Magnetization curves of an Ising model on the body-centred tetragonal lattice, with J₁, J₂, J₃, J₄ and J₆

The infinite body-centred tetragonal lattice consists of the integer points (x, y, z) with all three coordinates even or all odd, with metric R² = x² + y² + 3z². Each site has a spin σ = ±1, and H = Σ J σᵢσⱼ, counting each pair once, with couplings labelled by symmetry class.

class | R² | example | pairs per site
1 | 4 | (0,0,0) to (2,0,0) | 2
2 | 5 | (0,0,0) to (1,1,1) | 4
3 | 8 | (0,0,0) to (2,2,0) | 2
4 | 12 | (0,0,0) to (0,0,2) | 1
6 | 16 | (0,0,0) to (2,0,2), Δz = ±2 | 4

Bound the least energy per site E₀ at each magnetization M from 0 to 1, for (J₁, J₂, J₃, J₄, J₆) = (5, 2, 1, −2, 1), (12, 8, 5, −4, −1), (4, 1, −1, 2, 1), (8, 4, −2, 2, 1) and (12, 5, 3, 1, 4).

With spatial averages M = ⟨σ⟩ and C = ⟨σᵢσⱼ⟩, the energy per site is E = 2J₁C₁ + 4J₂C₂ + 2J₃C₃ + J₄C₄ + 4J₆C₆. An inequality that holds in every state of a small cluster can be averaged over all the cluster's symmetry images. That makes it a linear constraint on these moments in any configuration, periodic or not. Below, a, b, c, … are the values on a cluster's sites, in order, and brackets give the classes of their pairs. Coexisting domains of two structures attain the chord between their points (M, E). Kanamori's method proves a chord to be E₀ by writing E minus the chord as a sum of nonnegative terms.

For (5, 2, 1, −2, 1), E = 10C₁ + 8C₂ + 2C₃ − 2C₄ + 4C₆. A search of periodic cells suggests these structures, with moments (M, C₁, C₂, C₃, C₄, C₆):
I: σ = −1 only where x − y ≡ 0 mod 4 (2-site cell); (0, −1, 0, 1, 1, −1); E = −14
II: σ = −1 only where 2x + y ≡ 0, 1 mod 6 (6-site cell); (1/3, −1/3, 0, 1/3, 1, −1/3); E = −6
III: σ = −1 only where 3x − y ≡ 0 mod 8 (4-site cell); (1/2, 0, 0, 1/2, 1, 0); E = −1
IV: σ = −1 only where 2x + y ≡ 0 mod 5 (5-site cell); (3/5, 1/5, 1/5, 1/5, 1, 1/5); E = 14/5
V: σ = +1 everywhere; (1, 1, 1, 1, 1, 1); E = 22

On the pair a (0,0,0), b (2,0,0) [in class 1], L₁ = ⟨(1−a)(1−b)⟩ = 1 − 2M + C₁ ≥ 0.
On the tetrahedron a (0,0,0), b (2,2,0), c (2,0,2), d (0,2,2) [ab, cd in class 3; ac, ad, bc, bd in 6], ⟨(a+b+c+d−1)²⟩ = 5 − 8M + 4C₃ + 8C₆ ≥ 1, as the sum is odd, so L₂ = 1 − 2M + C₃ + 2C₆ ≥ 0.
On the tetrahedron a (0,0,0), b (2,0,0), c (1,−1,1), d (1,1,1) [ab, cd in 1; ac, ad, bc, bd in 2], ⟨(a+b+c+d−1)²⟩ = 5 − 8M + 4C₁ + 8C₂ ≥ 1, so L₃ = 1 − 2M + C₁ + 2C₂ ≥ 0.
Chord I–II is exact, as E − (24M − 14) = 6L₁ + 2L₂ + 4L₃ + 2(1 − C₄) ≥ 0.
On (0,0,0), (2,0,2) [in class 6], L₄ = ⟨(1−a)(1−b)⟩ = 1 − 2M + C₆ ≥ 0.
On a (0,0,0), b (2,0,0), c (0,2,0), d (2,2,0), e (1,1,1) [ab, ac, bd, cd in 1; ae, be, ce, de in 2; ad, bc in 3], ⟨(a+b+c+d+e−2)²⟩ = 9 − 20M + 8C₁ + 8C₂ + 4C₃ ≥ 1, so L₅ = 2 − 5M + 2C₁ + 2C₂ + C₃ ≥ 0.
Chord II–III is exact, as E − (30M − 16) = 4L₁ + 2L₃ + 4L₄ + 2L₅ + 2(1 − C₄) ≥ 0.
On (0,0,0), (1,1,1) [in class 2], L₆ = ⟨(1−a)(1−b)⟩ = 1 − 2M + C₂ ≥ 0.
Chord III–IV is exact, as E − (38M − 20) = 6L₁ + 4L₄ + 2L₅ + 4L₆ + 2(1 − C₄) ≥ 0.
On (0,0,0), (2,2,0) [in class 3], L₇ = ⟨(1−a)(1−b)⟩ = 1 − 2M + C₃ ≥ 0.
Chord IV–V is exact, as E − (48M − 26) = 10L₁ + 4L₄ + 8L₆ + 2L₇ + 2(1 − C₄) ≥ 0.

So in a field, with energy E − hM, M = 0 for 0 < h < 24, M = 1/3 for 24 < h < 30, M = 1/2 for 30 < h < 38, M = 3/5 for 38 < h < 48 and M = 1 for h > 48. A linear program at fixed M also bounds E₀, starting from the range that the one-site moment leaves each term alone (Fréchet's inequalities). The table gives its bound at the M of I, II, III and IV as larger clusters are admitted, and the worst gap there, relative to the 14 by which I beats a random arrangement with the same M, which has E = 0.

M | 0 | 1/3 | 1/2 | 3/5 | gap
each term alone (Fréchet) | −26 | −10 | −2 | 14/5 | 86%
plus L on ≤ 4 sites | −14 | −6 | −2 | 14/5 | 7.1%
plus L on ≤ 5 sites | −14 | −6 | −1 | 14/5 | 0

For (12, 8, 5, −4, −1), E = 24C₁ + 32C₂ + 10C₃ − 4C₄ − 4C₆. The candidates are:
VI: σ = −1 only where 3x − y ≡ 0, 2 mod 8 (4-site cell); (0, 0, −1/2, 0, 1, 0); E = −20
VII: σ = −1 only where 2x + y ≡ 0, 1 mod 5 (5-site cell); (1/5, −1/5, −1/5, −1/5, 1, −1/5); E = −82/5
VIII: σ = −1 only where y ≡ 0 mod 3 (3-site cell); (1/3, 1/3, −1/3, −1/3, 1, 1/3); E = −34/3
IV: M = 3/5, E = 42/5
V: M = 1, E = 58

On (0,0,0), (2,0,0), (0,0,2) [ab in 1; ac in 4; bc in 6], (a+b−c)² ≥ 1 gives L₈ = 1 + C₁ − C₄ − C₆ ≥ 0.
On the sites of L₅, ⟨(a+b+c+d+e)²⟩ = 5 + 8C₁ + 8C₂ + 4C₃ ≥ 1, so L₉ = 1 + 2C₁ + 2C₂ + C₃ ≥ 0.
On the sites of L₅, ⟨(a+b+c+d+2e−1)²⟩ = 9 − 12M + 8C₁ + 16C₂ + 4C₃ ≥ 1, so L₁₀ = 2 − 3M + 2C₁ + 4C₂ + C₃ ≥ 0.
Chord VI–VII is exact, as E − (18M − 20) = 4L₈ + 4L₉ + 6L₁₀ ≥ 0.
Chord VII–VIII is exact, as E − (38M − 24) = 4L₅ + 4L₈ + 6L₁₀ ≥ 0.
Chord VIII–IV is exact, as E − (74M − 36) = 10L₅ + 12L₆ + 4L₈ ≥ 0.
Chord IV–V is exact, as E − (124M − 66) = 20L₁ + 32L₆ + 10L₇ + 4L₈ ≥ 0.
So M = 0 for 0 < h < 18, M = 1/5 for 18 < h < 38, M = 1/3 for 38 < h < 74, M = 3/5 for 74 < h < 124 and M = 1 for h > 124. At M = 0 the linear program's bound, with Fréchet's inequalities always kept, drops from −20 to −24 without L₈, −24 without L₉ and −26 without L₁₀. No other single L matters there.

For (4, 1, −1, 2, 1), E = 8C₁ + 4C₂ − 2C₃ + 2C₄ + 4C₆. The candidates are:
I: M = 0, E = −12
IX: σ = −1 only where 3x + 3y + 2z ≡ 0, 4 mod 12 (6-site cell); (1/3, −1/3, 0, 1, 1/3, −1/3); E = −16/3
X: σ = −1 only where 2x + 2y + z ≡ 0, 3 mod 8 (8-site cell); (1/2, 0, 1/4, 1, 0, 0); E = −1
XI: σ = −1 only where 3x + 3y + 2z ≡ 0 mod 12 (6-site cell); (2/3, 1/3, 1/3, 1, 1/3, 1/3); E = 4
V: M = 1, E = 16

On the rectangle a (0,0,0), b (2,0,0), c (0,0,2), d (2,0,2) [ab, cd in 1; ac, bd in 4; ad, bc in 6], ⟨(a+b+c+d−1)²⟩ = 5 − 8M + 4C₁ + 4C₄ + 4C₆ ≥ 1, so L₁₁ = 1 − 2M + C₁ + C₄ + C₆ ≥ 0.
Chord I–IX is exact, as E − (20M − 12) = 4L₁ + 2L₃ + 2L₄ + 2L₁₁ + 2(1 − C₃) ≥ 0.
On the octahedron a (0,0,0), b (2,0,0), c (1,−1,1), d (1,1,1), e (0,0,2), f (2,0,2) [ab, cd, ef in 1; ac, ad, bc, bd, ce, cf, de, df in 2; ae, bf in 4; af, be in 6], ⟨(a+b+c+d+e+f−3)²⟩ = 15 − 36M + 6C₁ + 16C₂ + 4C₄ + 4C₆ ≥ 1, so L₁₂ = 7 − 18M + 3C₁ + 8C₂ + 2C₄ + 2C₆ ≥ 0.
Chord IX–X is exact, as E − (26M − 14) = (11/2)L₁ + 2L₄ + L₁₁ + (1/2)L₁₂ + 2(1 − C₃) ≥ 0.
On (0,0,0), (0,0,2) [in class 4], L₁₃ = ⟨(1−a)(1−b)⟩ = 1 − 2M + C₄ ≥ 0.
Chord X–XI is exact, as E − (30M − 16) = (13/2)L₁ + 3L₄ + (1/2)L₁₂ + L₁₃ + 2(1 − C₃) ≥ 0.
Chord XI–V is exact, as E − (36M − 20) = 8L₁ + 4L₄ + 4L₆ + 2L₁₃ + 2(1 − C₃) ≥ 0.
So M = 0 for 0 < h < 20, M = 1/3 for 20 < h < 26, M = 1/2 for 26 < h < 30, M = 2/3 for 30 < h < 36 and M = 1 for h > 36. At M = 0 the linear program's bound drops from −12 to −16 without L₁₁. No other single L matters there.

For (8, 4, −2, 2, 1), E = 16C₁ + 16C₂ − 4C₃ + 2C₄ + 4C₆. The candidates are:
I: M = 0, E = −22
IX: M = 1/3, E = −10
XII: σ = −1 only at (0,0,0), with periods (2,2,0), (2,−2,0), (0,0,2) (4-site cell); (1/2, 0, 0, 1, 1, 0); E = −2
XI: M = 2/3, E = 26/3
V: M = 1, E = 34

Chord I–IX is exact, as E − (36M − 22) = 6L₁ + 8L₃ + 2L₄ + 2L₁₁ + 4(1 − C₃) ≥ 0.
Chord IX–XII is exact, as E − (48M − 26) = 9L₁ + 4L₃ + 2L₄ + L₁₂ + 4(1 − C₃) ≥ 0.
Chord XII–XI is exact, as E − (64M − 34) = 13L₁ + 2L₄ + 8L₆ + L₁₂ + 4(1 − C₃) ≥ 0.
Chord XI–V is exact, as E − (76M − 42) = 16L₁ + 4L₄ + 16L₆ + 2L₁₃ + 4(1 − C₃) ≥ 0.
So M = 0 for 0 < h < 36, M = 1/3 for 36 < h < 48, M = 1/2 for 48 < h < 64, M = 2/3 for 64 < h < 76 and M = 1 for h > 76. At M = 0 the linear program's bound drops from −22 to −23 without L₃ and −26 without L₁₁. No other single L matters there.

For (12, 5, 3, 1, 4), E = 24C₁ + 20C₂ + 6C₃ + C₄ + 16C₆. The candidates are:
I: M = 0, E = −33
XIII: σ = −1 only at (0,0,0), (3,1,1), (1,3,1), with periods (4,0,0), (0,4,0), (2,2,2) (8-site cell); (1/4, −1/2, 0, 1/2, 1/2, −1/2); E = −33/2
II: M = 1/3, E = −31/3
III: M = 1/2, E = 4
IV: M = 3/5, E = 71/5
XIV: σ = −1 only at (0,0,0), with periods (4,0,0), (0,4,0), (2,2,2) (8-site cell); (3/4, 1/2, 1/2, 1/2, 1/2, 1/2); E = 67/2
V: M = 1, E = 67

Chord I–XIII is exact, as E − (66M − 33) = 13L₁ + 6L₂ + 10L₃ + 3L₄ + L₁₁ ≥ 0.
On a (0,−2,0), b (−2,0,0), c (0,0,0), d (2,0,0), e (0,2,0), f (−1,−1,1), g (1,−1,1), k (−1,1,1), l (1,1,1), m (0,0,2), add these lines, whose means follow the arrows:
  −2(a + b + d + e) − 6(c + f + g + k + l + m) → −44M
  3(fg + fk + gl + kl) + ac + bc + cd + ce → 16C₁
  2(cf + cg + ck + cl + fm + gm + km + lm) + af + ag + bf + bk + dg + dl + ek + el → 24C₂
  2(fl + gk) → 4C₃
  2cm → 2C₄
  am + bm + dm + em → 4C₆
Over 2¹⁰ states the least sum is −18, so L₁₄ = 9 − 22M + 8C₁ + 12C₂ + 2C₃ + C₄ + 2C₆ ≥ 0.
Chord XIII–II is exact, as E − (74M − 35) = 12L₁ + 4L₂ + 4L₃ + 6L₄ + L₁₄ ≥ 0.
Chord II–III is exact, as E − (86M − 39) = 8L₁ + 14L₄ + 4L₅ + L₁₄ ≥ 0.
On the octahedron a (1,1,−1), b (0,0,0), c (2,0,0), d (0,2,0), e (2,2,0), f (1,1,1) [bc, bd, ce, de in 1; ab, ac, ad, ae, bf, cf, df, ef in 2; be, cd in 3; af in 4], ⟨(a+b+c+d+e+f−3)²⟩ = 15 − 36M + 8C₁ + 16C₂ + 4C₃ + 2C₄ ≥ 1, so L₁₅ = 7 − 18M + 4C₁ + 8C₂ + 2C₃ + C₄ ≥ 0.
Chord III–IV is exact, as E − (102M − 47) = 12L₁ + 16L₄ + 4L₅ + 4L₆ + L₁₅ ≥ 0.
On a (1,1,−1), b (0,0,0), c (2,0,0), d (0,2,0), e (2,2,0), f (1,−1,1), g (−1,1,1), k (1,1,1), l (3,1,1), m (1,3,1), o (0,0,2), p (2,0,2), r (0,2,2), s (2,2,2), add:
  −6(o + p + r + s) − 11(f + g + l + m) − 14(a + k) − 15(b + c + d + e) → −156M
  2(bc + bd + ce + de) + fk + gk + kl + km + op + or + ps + rs → 16C₁
  2(ab + ac + ad + ae + bf + bg + bk + cf + ck + cl + dg + dk + dm + ek + el + em) + fo + fp + go + gr + ko + kp + kr + ks + lp + ls + mr + ms → 44C₂
  2(be + cd + fg + fl + gm + lm) → 12C₃
  2ak + bo + cp + dr + es → 6C₄
  2(af + ag + al + am) + bp + br + co + cs + do + ds + ep + er → 16C₆
  bl + bm + cg + cm + df + dl + ef + eg − (fr + fs + gp + gs + lo + lr + mo + mp) → 0, in a further class 5, with R² = 13
Over 2¹⁴ states the least sum is −70, so L₁₆ = 35 − 78M + 8C₁ + 22C₂ + 6C₃ + 3C₄ + 8C₆ ≥ 0.
Chord IV–XIV is exact, as E − ((386/3)M − 63) = (64/3)L₁ + (40/3)L₄ + (38/3)L₆ + 4L₇ + (1/3)L₁₆ ≥ 0.
Chord XIV–V is exact, as E − (134M − 67) = 24L₁ + 16L₄ + 20L₆ + 6L₇ + L₁₃ ≥ 0.
So M = 0 for 0 < h < 66, M = 1/4 for 66 < h < 74, M = 1/3 for 74 < h < 86, M = 1/2 for 86 < h < 102, M = 3/5 for 102 < h < 386/3, M = 3/4 for 386/3 < h < 134 and M = 1 for h > 134. At M = 0 the linear program's bound drops from −33 to −35 without L₁₁. No other single L matters there.

The searches whose results were kept took 0.7 s, with candidate clusters and inequalities already listed.